Bound states of a waveguide junction with three leads

· · · · A · · · ·
· · · B C D · · ·
· · E F G H · ↑ ·
· I J · · K L M N
← O P · · · Q · ↓
· · R S · · · · ·
· · T · · · · · ·

A to T are unit squares. Each arrow continues its row or column to infinity. With hard walls, bound the eigenvalues λₙ of −∇² below the continuum.

Bounds are rounded outwards (lower ones down, upper ones up). Gaps and binding energies come from the printed numbers.

The leads are 1 wide, so the continuum's edge is π² = 9.869604. Cutting off the leads and separating these pieces, with Neumann conditions on all sides that aren't entirely wall, can only lower any level that lies below the edge:

piece | size | hard on | levels/π²
A | 1×1 | left, right, top | too high: 1 + (1/2)² = 5/4
BCD | 3×1 | left, right | (1/3)² + 0 = 1/9; (2/3)² + 0 = 4/9; too high: 1 + 0 = 1
EFGH, KLMN | 4×1 | left, right | (1/4)² + 0 = 1/16; (1/2)² + 0 = 1/4; (3/4)² + 0 = 9/16; too high: 1 + 0 = 1
IO | 1×2 | bottom, top | 0 + (1/2)² = 1/4; too high: 0 + 1 = 1
JP | 1×2 | right | (1/2)² + 0 = 1/4; (1/2)² + (1/2)² = 1/2; too high: (1/2)² + 1 = 5/4
Q, T | 1×1 | left, right, bottom | too high: 1 + (1/2)² = 5/4
RS | 2×1 | left, right | (1/2)² + 0 = 1/4; too high: 1 + 0 = 1

With twelve values below 1, at most twelve levels lie there. Hard walls around BCDFGH (3×2, with 13/36 and 25/36) and IJOP (2×2, with 1/2) prove at least three.

Cut each lead off. A hard wall at the cut raises the levels. A Robin wall with the coefficient κ = √(t − ε), where t is that lead's threshold, can only lower any level that lies below the energy ε. With ε at the edge, finite elements (Lehmann–Goerisch from below, Ritz from above) bracket the count:

lead kept, in widths | Robin levels ≥ | hard levels ≤ | count | time
0 | 3.156, 4.062, 5.822, 6.201, 7.872, 7.965, 8.402, 8.841, 10.19 | 3.157, 4.460, 6.191, 7.667, 7.953, 8.539, 9.444, 10.79 | 7 to 8 | 1.2 s
1/2 | 3.156, 4.266, 6.184, 6.894, 7.922, 8.127, 8.643, 9.017, 10.15 | 3.157, 4.299, 6.187, 7.236, 7.935, 8.308, 9.001, 9.290, 10.92 | 8 | 1.3 s
3/2 | 3.156, 4.282, 6.185, 7.058, 7.928, 8.196, 8.741, 9.100, 10.01 | 3.157, 4.283, 6.186, 7.072, 7.930, 8.212, 8.780, 9.145, 10.49 | 8 | 1.2 s

Putting ε at each level gives the lower bounds below, and trial tails that decay at the rate κ give the upper ones. Binding is the edge minus the upper bound.

n | κ | lower | upper | binding/edge | gap/binding
1 | 2.59 | 3.15611 | 3.15614 | 68.0% | 0.00045%
2 | 2.363 | 4.28259 | 4.28263 | 56.6% | 0.00072%
3 | 1.919 | 6.18571 | 6.18585 | 37.3% | 0.0038%
4 | 1.674 | 7.06436 | 7.06486 | 28.4% | 0.018%
5 | 1.392 | 7.92900 | 7.92916 | 19.7% | 0.0082%
6 | 1.29 | 8.20406 | 8.20424 | 16.9% | 0.011%
7 | 1.053 | 8.75932 | 8.75957 | 11.2% | 0.023%
8 | 0.8648 | 9.12122 | 9.12150 | 7.58% | 0.037%

So exactly eight levels lie below the edge. The maps give the trial probabilities in percent (uncertified), with the sign of ψ, or ± where both signs matter.

n = 1, with under 1% in the leads:
 ·  ·  ·  1  ·  ·  ·  ·
 ·  · 10 34  9  ·  ·  ·
 · <1 10 26 10  ·  ·  ·
<1 <1  ·  · <1 <1 <1 <1
<1 <1  ·  ·  · <1  ·  ·
 · <1 <1  ·  ·  ·  ·  ·
 · <1  ·  ·  ·  ·  ·  ·

n = 2, with 1% in the leads:
  ·   ·   ·  <1   ·   ·   ·   ·
  ·   ·  <1  <1  <1   ·   ·   ·
  ·  +1  <1  <1  <1   ·   ·   ·
+21 +24   ·   ·  <1  <1  <1  <1
+26 +26   ·   ·   ·  <1   ·   ·
  ·  +1  <1   ·   ·   ·   ·   ·
  ·  <1   ·   ·   ·   ·   ·   ·

n = 3, with under 1% in the leads:
  ·   ·   ·  <1   ·   ·   ·   ·
  ·   · +16  ±7 −14   ·   ·   ·
  ·  +3 +24  ±8 −23   ·   ·   ·
 <1  <1   ·   ·  −3  −2  <1  <1
 <1  <1   ·   ·   ·  <1   ·   ·
  ·  <1  <1   ·   ·   ·   ·   ·
  ·  <1   ·   ·   ·   ·   ·   ·

n = 4, with 8% in the leads:
  ·   ·   ·  <1   ·   ·   ·   ·
  ·   ·  <1  −1  −1   ·   ·   ·
  ·  <1  +1  <1  ±1   ·   ·   ·
 <1  <1   ·   ·  +6 +33 +36  +8
 <1  <1   ·   ·   ·  +5   ·   ·
  ·  <1  <1   ·   ·   ·   ·   ·
  ·  <1   ·   ·   ·   ·   ·   ·

n = 5, with under 1% in the leads:
  ·   ·   ·  <1   ·   ·   ·   ·
  ·   ·  <1  +2  <1   ·   ·   ·
  ·  −4  −1  <1  −2   ·   ·   ·
 −3  −6   ·   ·  −1  <1  +1  <1
 ±1 +13   ·   ·   ·  <1   ·   ·
  · +50 +10   ·   ·   ·   ·   ·
  ·  +6   ·   ·   ·   ·   ·   ·

n = 6, with 5% in the leads:
  ·   ·   ·  +3   ·   ·   ·   ·
  ·   ·  ±1 +17  +2   ·   ·   ·
  ·  −5  −8  −3 −11   ·   ·   ·
 +1  −1   ·   · −11  −4  +9  +6
 +2  −1   ·   ·   ·  −1   ·   ·
  ·  −7  −1   ·   ·   ·   ·   ·
  ·  −1   ·   ·   ·   ·   ·   ·

n = 7, with 10% in the leads:
  ·   ·   ·  +1   ·   ·   ·   ·
  ·   ·  +2  +5  −1   ·   ·   ·
  · −10  −3  −1  −3   ·   ·   ·
 ±1  −8   ·   ·  +6 +16  −8 −11
 +7  <1   ·   ·   ·  +4   ·   ·
  ·  −2  −1   ·   ·   ·   ·   ·
  ·  <1   ·   ·   ·   ·   ·   ·

n = 8, with 10% in the leads:
  ·   ·   ·  +4   ·   ·   ·   ·
  ·   ·  ±1 +13  +3   ·   ·   ·
  ·  +8  −4  −8  −3   ·   ·   ·
 ±2 +16   ·   ·  ±1  +5  ±1  −3
−15  ±1   ·   ·   ·  +1   ·   ·
  ·  +1  <1   ·   ·   ·   ·   ·
  ·  <1   ·   ·   ·   ·   ·   ·